Consistent marginals for the spin-½ Heisenberg kagome strip

Each cell n ∈ ℤ has spins aₙ, bₙ, cₙ, dₙ and fₙ of length ½ (ħ = 1), and

H = Σₙ [aₙ·cₙ + bₙ·cₙ + cₙ·dₙ + cₙ·fₙ + aₙ·dₙ + bₙ·fₙ + 2 (dₙ·aₙ₊₁ + fₙ·bₙ₊₁)].

Bound the ground-state energy per cell, e, by requiring a cluster's density matrix to look translation invariant.

Gaps and percentages come from the printed, rounded numbers, unless stated otherwise.

On the consecutive sites a₁, b₁, c₁, d₁, f₁, a₂, b₂ (written a₁…b₂), sharing each term equally among its copies gives

K = a₁·c₁ + b₁·c₁ + c₁·d₁ + c₁·f₁ + a₁·d₁ + b₁·f₁ + 2 (d₁·a₂ + f₁·b₂),

whose translates add up to H. The sectors of K begin at −4.1014 for total spin ½ (14 multiplets), −3.087 for 3/2 (14), −0.5 for 5/2 (6) and 2.5 for 7/2 (1). So e ≥ −4.102 (bounds are verified and rounded outwards). Averaged over translations, the true state has the same reduced density matrix (marginal) on a₁b₁ and a₂b₂, and minimizing ⟨K⟩ under that condition raises the bound to −3.957. To see what matters, each row below requires one more operator to have the same mean on all its copies in the cluster. Each was picked for its gain and simplicity, from up to 13 tried at that step.

operator | copies' means in the previous optimal density matrix | e ≥ | part of the full gain so far
aₙ·bₙ | 0.23, −0.003 | −3.957 | 100%

The multipliers of these conditions add terms that cancel between translates. Rounded, they give the certificate

K′ = a₁·c₁ + b₁·c₁ + c₁·d₁ + c₁·f₁ + a₁·d₁ + b₁·f₁ + 2 d₁·a₂ + 2 f₁·b₂ + 0.7 a₁·b₁ − 0.7 a₂·b₂.

The sectors of K′ begin at −3.962 for total spin ½, −3.028 for 3/2, −0.5 for 5/2 and 2.5 for 7/2. So e ≥ −3.962. The last row's −3.957 uses the multipliers before rounding, in a separate certificate.

On a₁…c₂, equal shares give −3.7579, and equal marginals on a₁b₁c₁ and a₂b₂c₂ give −3.7145.

operator | copies' means in the previous optimal density matrix | e ≥ | part of the full gain so far | lost if only this row is dropped (from unrounded values)
aₙ·bₙ | 0.21, 0.03 | −3.7403 | 41% | 2%
aₙ·cₙ | −0.39, −0.22 | −3.7403 | 41% | 60%
bₙ·cₙ | −0.51, −0.18 | −3.7145 | 100% | 60%

Rounded, the multipliers of these conditions give

K″ = 0.42 a₁·c₁ + 0.58 a₂·c₂ + 0.42 b₁·c₁ + 0.58 b₂·c₂ + c₁·d₁ + c₁·f₁ + a₁·d₁ + b₁·f₁ + 2 d₁·a₂ + 2 f₁·b₂.

The multiplier of aₙ·bₙ rounds to zero. The lowest sectors of K″ begin at −3.7159 for total spin 0, −3.712 for 1 and −3.230 for 2. So e ≥ −3.7159. The last row's −3.7145 uses the multipliers before rounding, in a separate certificate.

Matrix-product states of bond dimension χ give e ≤ −2.663 (χ = 2), −3.453 (χ = 4), −3.523 (χ = 8), −3.548 (χ = 16) and −3.552 (χ = 32). The best product state found has −1.750, so the correlation energy is about 1.802. The table's three lower bounds impose no condition, equal means for the terms of H, and equal marginals. The gap from the third to −3.552 is given relative to the correlation energy.

best cluster tried of each length | states | no condition | terms of H | marginals | gap | time
a₁…b₂ | 128 | −4.102 | −4.102 | −3.957 | 22% | 0.1 s
a₁…c₂ | 256 | −3.7579 | −3.7154 | −3.7145 | 9.0% | 0.1 s
d₁…b₃ | 512 | −3.675 | −3.675 | −3.675 | 6.8% | 0.08 s
a₁…f₂ | 1024 | −4.071 | −3.676 | −3.675 | 6.8% | 0.5 s
a₁…a₃ | 2048 | −4.002 | −3.641 | −3.637 | 4.7% | 1 s
a₁…b₃ | 4096 | −3.823 | −3.607 | −3.604 | 2.9% | 7 s

Hence −3.604 ≤ e ≤ −3.552. The lower bound comes from the marginals on a₁…b₃, by a separate certificate that is not printed. On a₁…b₃, operators outside H close 5% of the gap left at −3.607.

uncertified mean (a selection) | optimum on 7 spins | on 12 | trial state
aₙ·cₙ | −0.398 | −0.224 | −0.211
bₙ·cₙ | −0.398 | −0.224 | −0.211
cₙ·dₙ | −0.065 | −0.220 | −0.211
cₙ·fₙ | −0.065 | −0.220 | −0.211
aₙ·dₙ | −0.102 | −0.034 | −0.031
bₙ·fₙ | −0.102 | −0.034 | −0.031
dₙ·aₙ₊₁ | −0.706 | −0.662 | −0.661
fₙ·bₙ₊₁ | −0.706 | −0.662 | −0.661

The optimum has entropy 1.67 bits on a₁…b₂ but 1.99 on a₁b₁, a drop that no translation-invariant state can have. On a₁…b₃ the drop is 0.87 bits.

With coefficient g on O = dₙ·aₙ₊₁ + fₙ·bₙ₊₁, equal marginals within a₁…b₃ and freshly optimized trial states with χ ≤ 16 give:

g | e ≥ | e ≤ | product state | gap | ⟨O⟩ at the optimum | in the trial state
0.5 | −1.822 | −1.767 | −1.000 | 7.2% | −0.873 | −0.837
1 | −2.344 | −2.291 | −1.250 | 5.1% | −1.162 | −1.164
2 | −3.604 | −3.548 | −1.750 | 3.1% | −1.324 | −1.323
3 | −4.964 | −4.910 | −2.250 | 2.0% | −1.390 | −1.392
4 | −6.373 | −6.323 | −2.750 | 1.4% | −1.426 | −1.430